27 spin-polarized electrons on Haldane's sphere at 2l = 47 with V₁ and V₃ repulsion

N = 27 spin-polarized electrons share the 48 orbitals of one Landau level on a sphere, a finite shell with l = 47/2. That is one flux quantum above the value 2l = (5/3) N + 1 of Jain's ν = 3/5 state. With n_m the number of pairs of angular momentum 2l − m (m odd), and Haldane's pseudopotentials V_m as coefficients,
H = n₁ + 0.75 n₃.
Bound the ground-state energy E.

Bounds are rounded outwards (lower ones down, upper ones up), and the certificate's constant down. Gaps come from the printed numbers.

The 24 numbers n_m ≥ 0 sum to 351. Spread evenly over the pair states they give 49.71, the mean energy of all 2.2×10¹³ states. The occupations 001111111000000001111111111111000000000111111100 of the L_z orbitals give E ≤ 41.62. An unrestricted determinant (1 s) gives E ≤ 41.20. Gaps to the best upper bound are given as shares of the 8.51 gained below that mean.

Minimizing ⟨H⟩ over mean n_m, under conditions that every state obeys, bounds E from below. The rank-k density multipole has the square G_k = 27 + 2 Σ R_k(m) n_m ≥ 0, where the 6j symbol in R_k(m) = 48(−1)^m{47/2 47/2 47−m; 47/2 47/2 k} makes it a polynomial in x = (47 − m)(48 − m)/1151.5 − 1: R₁ = x, R₂ = (6909 x² + 6 x − 2303)/4600. The 21 holes form h_m = n_m − (1/8) w_m ≥ 0 pairs in a channel of w_m states, so n₁ ≥ 93/8, n₃ ≥ 89/8, n₅ ≥ 85/8 and so on.
The G_k with k ≤ 3 leave the bound at the trivial 0.
With G₁, …, G₄ alone, the minimum 10.36 has n₁ ≈ 10.37, n₅ ≈ 130.32, n₁₉ ≈ 83.46, n₂₁ ≈ 89.86 and n₄₇ ≈ 36.99, where R₄ ≈ 0.098, −0.387, 0.086, −0.092, 1.000 and G₁ = G₂ = G₃ = G₄ = 0. Dually, with rounded multipliers, every V_m ≥ 0.0944 + 0.3801 R₁ + 0.5349 R₂ + 0.5112 R₃ + 0.2619 R₄, and Σ R_k n_m ≥ −13.5, so E ≥ 351·0.0944 − 13.5·1.6881 ≥ 10.34.
With G₁, …, G₅ alone, the minimum 19.77 has n₁ ≈ 19.77, n₅ ≈ 103.66, n₁₅ ≈ 59.04, n₁₇ ≈ 83.74, n₃₁ ≈ 10.29 and n₃₃ ≈ 74.49, where R₅ ≈ −0.148, −0.090, −0.145, −0.299, 0.422, 0.376 and G₁ = G₂ = G₃ = G₄ = G₅ = 0. Dually, again with rounded multipliers, every V_m ≥ 0.1277 + 0.3794 R₁ + 0.5126 R₂ + 0.5020 R₃ + 0.3249 R₄ + 0.1406 R₅, so E ≥ 351·0.1277 − 13.5·1.8595 ≥ 19.71.
With G₁, …, G₆ alone, the minimum 20.98 has n₁ ≈ 20.98, n₅ ≈ 99.07, n₁₃ ≈ 1.11, n₁₅ ≈ 124.72, n₂₇ ≈ 8.53, n₂₉ ≈ 81.13 and n₄₇ ≈ 15.46, where R₆ ≈ −0.327, 0.227, −0.305, −0.276, 0.086, −0.130, 1.000 and G₁ = G₂ = G₃ = G₄ = G₅ = G₆ = 0.
With G₁, …, G₁₀ alone, the minimum 21.64 has n₁ ≈ 21.65, n₅ ≈ 95.27, n₁₁ ≈ 1.30, n₁₃ ≈ 76.30, n₁₉ ≈ 33.72, n₂₁ ≈ 51.90, n₃₃ ≈ 56.37, n₃₅ ≈ 10.12 and n₄₇ ≈ 4.36, where R₁₀ ≈ −0.365, −0.266, 0.071, −0.218, 0.255, 0.149, 0.274, 0.022, 1.000 and G₁ = G₂ = G₃ = G₄ = G₅ = G₆ = G₉ = G₁₀ = 0.
Each row gives the bound, and the multipole that its minimum violates most, both from unrounded n_m.
conditions | E ≥ | gap | worst multipole | time
G_k, k ≤ 3 | 0.00 | 484% | G₄ = −213 | 3 ms
G_k, k ≤ 4 | 10.36 | 362% | G₅ = −183 | 4 ms
G_k, k ≤ 5 | 19.77 | 252% | G₉ = −96 | 6 ms
G_k, k ≤ 6 | 20.98 | 238% | G₉ = −126 | 7 ms
G_k, k ≤ 8 | 20.98 | 238% | G₉ = −126 | 9 ms
G_k, k ≤ 10 | 21.64 | 230% | G₁₁ = −131 | 10 ms
G_k, k ≤ 12 | 26.03 | 178% | G₁₉ = −79 | 20 ms
G_k, k ≤ 16 | 26.65 | 171% | G₂₀ = −50 | 30 ms
G_k, k ≤ 20 | 27.68 | 159% | G₂₁ = −38 | 50 ms
G_k, k ≤ 28 | 28.09 | 154% | G₄₂ = −9.5 | 0.3 s
G_k, k ≤ 47 | 28.22 | 153% | all ≥ 0 | 0.7 s
all G_k, holes | 30.12 | 130% | all ≥ 0 | 0.8 s

A rounded certificate for the full linear program subtracts
0.2139 G₁ + 0.261 G₂ + 0.2243 G₃ + 0.1312 G₄ + 0.0486 G₅ + 0.0083 G₈ + 0.0287 G₉ + 0.028 G₁₀ + 0.0179 G₁₁ + 0.0173 G₁₈ + 0.041 G₁₉ + 0.052 G₂₀ + 0.0381 G₂₁ + 0.0282 G₂₂ + 0.0027 G₂₃ + 0.0076 G₃₈ + 0.324 h₃ + 0.0145 h₁₃ + 0.0057 h₂₅ + 0.003 h₃₁ + 0.0017 h₄₁ + 0.0337 h₄₃ + 0.0431 h₄₅
from H, leaving the constant −27.17599 and pair energies ≥ 0.16304. So E ≥ 351·0.16304 − 27.17599 ≥ 30.05. The best trial state's excess of 11.15 over that sits, by unrounded values, in h₃ (35%), G₃ (9%), G₄ (8%), G₅ (7%), G₂ (6%) and G₂₀ (5%), with the other 30% in smaller terms. The unrounded certificate, which isn't printed, proves the stronger 30.12.

For cubic O, O†O + OO† has no three-body part, so it constrains the n_m too. Its positivity for O = a†a†a† (T1: 66 blocks up to 8×8, 0.2 s) gives 33.41 (gap 92%). Adding O = a†a†a (T2: 70 blocks up to 24×24, 1 s) gives 36.46 (gap 56%). In all, 36.46 ≤ E ≤ 41.20, with the lower bound from the run with T2, whose own certificate isn't printed.

The mean n_m for m ≤ 19 at each optimum, and the structure factor from all the unrounded n_m (uncertified):
m | x | spread evenly | linear program | + T1, T2 | best trial
1 | 0.88 | 28.94 | 21.78 | 23.19 | 23.80
3 | 0.72 | 27.69 | 11.13 | 17.70 | 23.19
5 | 0.57 | 26.45 | 58.30 | 40.46 | 29.35
7 | 0.42 | 25.20 | 21.72 | 27.07 | 29.79
9 | 0.29 | 23.96 | 23.25 | 26.11 | 26.96
11 | 0.16 | 22.72 | 15.81 | 20.97 | 22.06
13 | 0.03 | 21.47 | 8.63 | 15.57 | 18.99
15 | −0.08 | 20.23 | 26.82 | 17.11 | 18.04
17 | −0.19 | 18.98 | 16.43 | 20.33 | 17.97
19 | −0.29 | 17.74 | 30.71 | 19.82 | 18.06
G_k/27 for k = 1, …, 12, linear program: 0, 0, 0, 0, 0, 1.55, 2.35, 0, 0, 0, 0, 0.11.
+ T1, T2: 0.01, 0.04, 0.09, 0.16, 0.29, 1.77, 0.70, 0.43, 0.28, 0.24, 0.32, 0.46.
Best trial: 0.03, 0.09, 0.17, 0.25, 0.60, 1.23, 0.42, 0.42, 0.46, 0.49, 0.56, 0.55.

Adding ⟨H⟩ ≤ 41.2 and extremizing each quantity proves that every ground state has 17.43 ≤ ⟨n₁⟩ ≤ 28.82, 15.23 ≤ ⟨n₃⟩ ≤ 31.69, 2.74 ≤ ⟨G₆⟩ ≤ 58.64 and G₁ ≤ 20.6. As L(L + 1) = 575.75 G₁, its angular momentum is L ≤ 215/2, out of a possible 567/2.